Sturmian bounds for H₇⁶⁺ as a piece of the triangular lattice

Nuclei 1–7, each of charge 1, are fixed in the xy plane at (0,2), (1,1), (1,3), (2,0), (2,2), (2,4) and (4,2), with x in units of 0.75 and y in units of 0.75√3. An electron in ℝ³, at distances r₁, …, r₇ from them, has H = −½Δ − 1/r₁ − … − 1/r₇ in atomic units. We enclose its ground energy E.

Bounds are rounded outwards (lower ones down, upper ones up), and the ratios Mv/v up for E's lower bound and down for its upper one. Gaps and percentages of −E come from the printed bounds.

The point group C₂v makes the sites within {2,3} and {4,6} equivalent. The table gives the distances Rᵢⱼ, the potential of the other charges Zⱼ, and ⟨H⟩ (rounded up) in each nucleus's own 1s orbital. Distances, overlaps and matrices are shown rounded, but used unrounded.
site | to 1 | to 2 | to 3 | to 4 | to 5 | to 6 | to 7 | Σ Zⱼ/Rᵢⱼ | 1s energy
1 | 0 | 1.5 | 1.5 | 3 | 1.5 | 3 | 3 | 3.00 | −3.24
2 | 1.5 | 0 | 2.60 | 1.5 | 1.5 | 3.97 | 2.60 | 3.02 | −3.25
4 | 3 | 1.5 | 3.97 | 0 | 2.60 | 5.20 | 3 | 2.16 | −2.56
5 | 1.5 | 1.5 | 1.5 | 2.60 | 0 | 2.60 | 1.5 | 3.44 | −3.58
7 | 3 | 2.60 | 2.60 | 3 | 1.5 | 3 | 0 | 2.44 | −2.82
Site 5 gives E ≤ −3.58, and merging all 7 units of charge gives E ≥ −24.5.

In the inner product of −½Δ + k²/2, k/rᵢ = Σₙ Pᵢₙ/n, where Pᵢₙ projects on the n² Sturmians of shell n about site i (hydrogen orbitals, all with exponent k). So H ≥ −k²/2 exactly when K = Σ ZᵢPᵢₙ/n is at most k (Birman–Schwinger). Past shell N, replacing 1/n by 1/(N+1) raises K and gives a lower bound on E, while replacing it by 0 gives an upper bound. As Σₙ Pᵢₙ = 1, either leaves a finite matrix.

For N = 1, K ≤ 3.5 + ½Σ ZᵢPᵢ₁, and that sum's nonzero eigenvalues are those of Mᵢⱼ = S(Rᵢⱼ)Zⱼ, with the overlap S(R) = (1+kR)e^(−kR). For a positive v, the top one lies between the least and greatest (Mv)ᵢ/vᵢ (Collatz–Wielandt). At k = 4.1, S(1.5) = 0.015 and the rest are under 0.0005. Here are M, with its columns summed over equivalent sites, and a v:
M | 1 | 2,3 | 4,6 | 5 | 7 | v | Mv/v
1 | 1 | 0.031 | <0.001 | 0.015 | <0.001 | 1 | 1.046
2 | 0.015 | 1.000 | 0.015 | 0.015 | <0.001 | 1 | 1.047
4 | <0.001 | 0.015 | 1.000 | <0.001 | <0.001 | 1 | 1.016
5 | 0.015 | 0.031 | 0.001 | 1 | 0.015 | 1 | 1.062
7 | <0.001 | 0.001 | <0.001 | 0.015 | 1 | 1 | 1.016
So K ≤ 3.5 + 1.062/2 ≤ 4.1, and E ≥ −8.405.
For the upper bound, K ≥ Σ ZᵢPᵢ₁. At k = 1.75, S(1.5) = 0.263, S(2.60) = 0.059, S(3) = 0.033, S(3.97) = 0.0077 and S(5.20) = 0.0011. Here are M, with its columns summed over equivalent sites, and a v:
M | 1 | 2,3 | 4,6 | 5 | 7 | v | Mv/v
1 | 1 | 0.525 | 0.066 | 0.263 | 0.033 | 4 | 1.902
2 | 0.263 | 1.059 | 0.270 | 0.263 | 0.059 | 4 | 1.814
4 | 0.033 | 0.270 | 1.001 | 0.059 | 0.033 | 2 | 1.787
5 | 0.263 | 0.525 | 0.118 | 1 | 0.263 | 5 | 1.782
7 | 0.033 | 0.118 | 0.066 | 0.263 | 1 | 2 | 2.022
So K reaches 1.782 ≥ 1.75, and E ≤ −1.53125.

More shells, with k tuned, give these bounds in interval arithmetic. Only functions invariant under C₂v are needed, as the ground state is positive.
N | functions | tail 7/(N+1) | lower | upper | gap/(−E) | time
1 | 5 | 7/2 | −8.10 | −1.60 | 165% | 20 ms
2 | 17 | 7/3 | −4.98 | −2.44 | 64% | 20 ms
3 | 41 | 7/4 | −4.24 | −3.11 | 29% | 20 ms
4 | 79 | 7/5 | −4.04 | −3.55 | 12% | 20 ms
6 | 214 | 1 | −3.962 | −3.885 | 2.0% | 50 ms
8 | 450 | 7/9 | −3.951 | −3.928 | 0.58% | 0.1 s
12 | 1337 | 7/13 | −3.9454 | −3.9387 | 0.17% | 1.5 s
13 | 1666 | 1/2 | −3.9449 | −3.9396 | 0.13% | 2.4 s
From N = 8 to 13 the gap falls like N^−3.0. The upper bound passes site 5's −3.58 by N = 6. An uncertified Ritz calculation in 337 Gaussians gives −3.9430.

A cut only misprices the weight beyond it. Here, uncertified, are the N = 13 trial state's weights ⟨Pᵢₙ⟩ in percent, the Gaussians' ⟨1/rᵢ⟩ = −∂E/∂Zᵢ, and the same derivative of the N = 2 lower bound.
site | n=1 | 2 | 3 | 4 | 5 | 6 | 7 | n>7 | ⟨1/rᵢ⟩ | at N=2
1 | 18.7 | 34.2 | 32.2 | 11.6 | 1.5 | 0.6 | 0.4 | 0.8 | 0.863 | 1.41
2 | 13.9 | 26.7 | 32.9 | 19.2 | 4.6 | 1.0 | 0.5 | 1.2 | 0.765 | 1.24
4 | 0.6 | 3.3 | 12.3 | 25.2 | 28.7 | 17.9 | 6.4 | 5.6 | 0.394 | 0.897
5 | 40.7 | 37.9 | 16.9 | 3.0 | 0.6 | 0.2 | 0.2 | 0.5 | 1.15 | 1.56
7 | 2.8 | 11.0 | 27.6 | 33.5 | 17.6 | 4.1 | 1.2 | 2.2 | 0.524 | 0.931
So ⟨−½Δ⟩ ≈ −3.943 + 0.863 + 2×0.765 + 2×0.394 + 1.15 + 0.524 ≈ 0.91. Cutting only some sites from 8 shells to 2 drops the lower bound from −3.951 to −4.408 for {4,6} (12% of −E), −4.085 for {7} (3.4%), −4.065 for {2,3} (2.9%), −3.984 for {1} (0.84%) and −3.963 for {5} (0.30%).

Multiplying every length by t, at N = 8, with the nuclear repulsion U ≥ 9.620/t:
t | E | gap/(−E) | E + U at least
0.25 | [−10.2993, −10.2911] | 0.080% | 28.1
0.5 | [−6.577, −6.564] | 0.20% | 12.6
0.75 | [−4.910, −4.892] | 0.37% | 7.91
1 | [−3.951, −3.928] | 0.59% | 5.66
1.25 | [−3.325, −3.294] | 0.94% | 4.37
1.5 | [−2.884, −2.843] | 1.4% | 3.52
2 | [−2.306, −2.234] | 3.2% | 2.50
E rises with t (Lieb–Simon), so each row's lower bound holds out to the next, starting from −24.5 at t = 0. That keeps E + U above hydrogen's −0.5 for all t ≤ 2.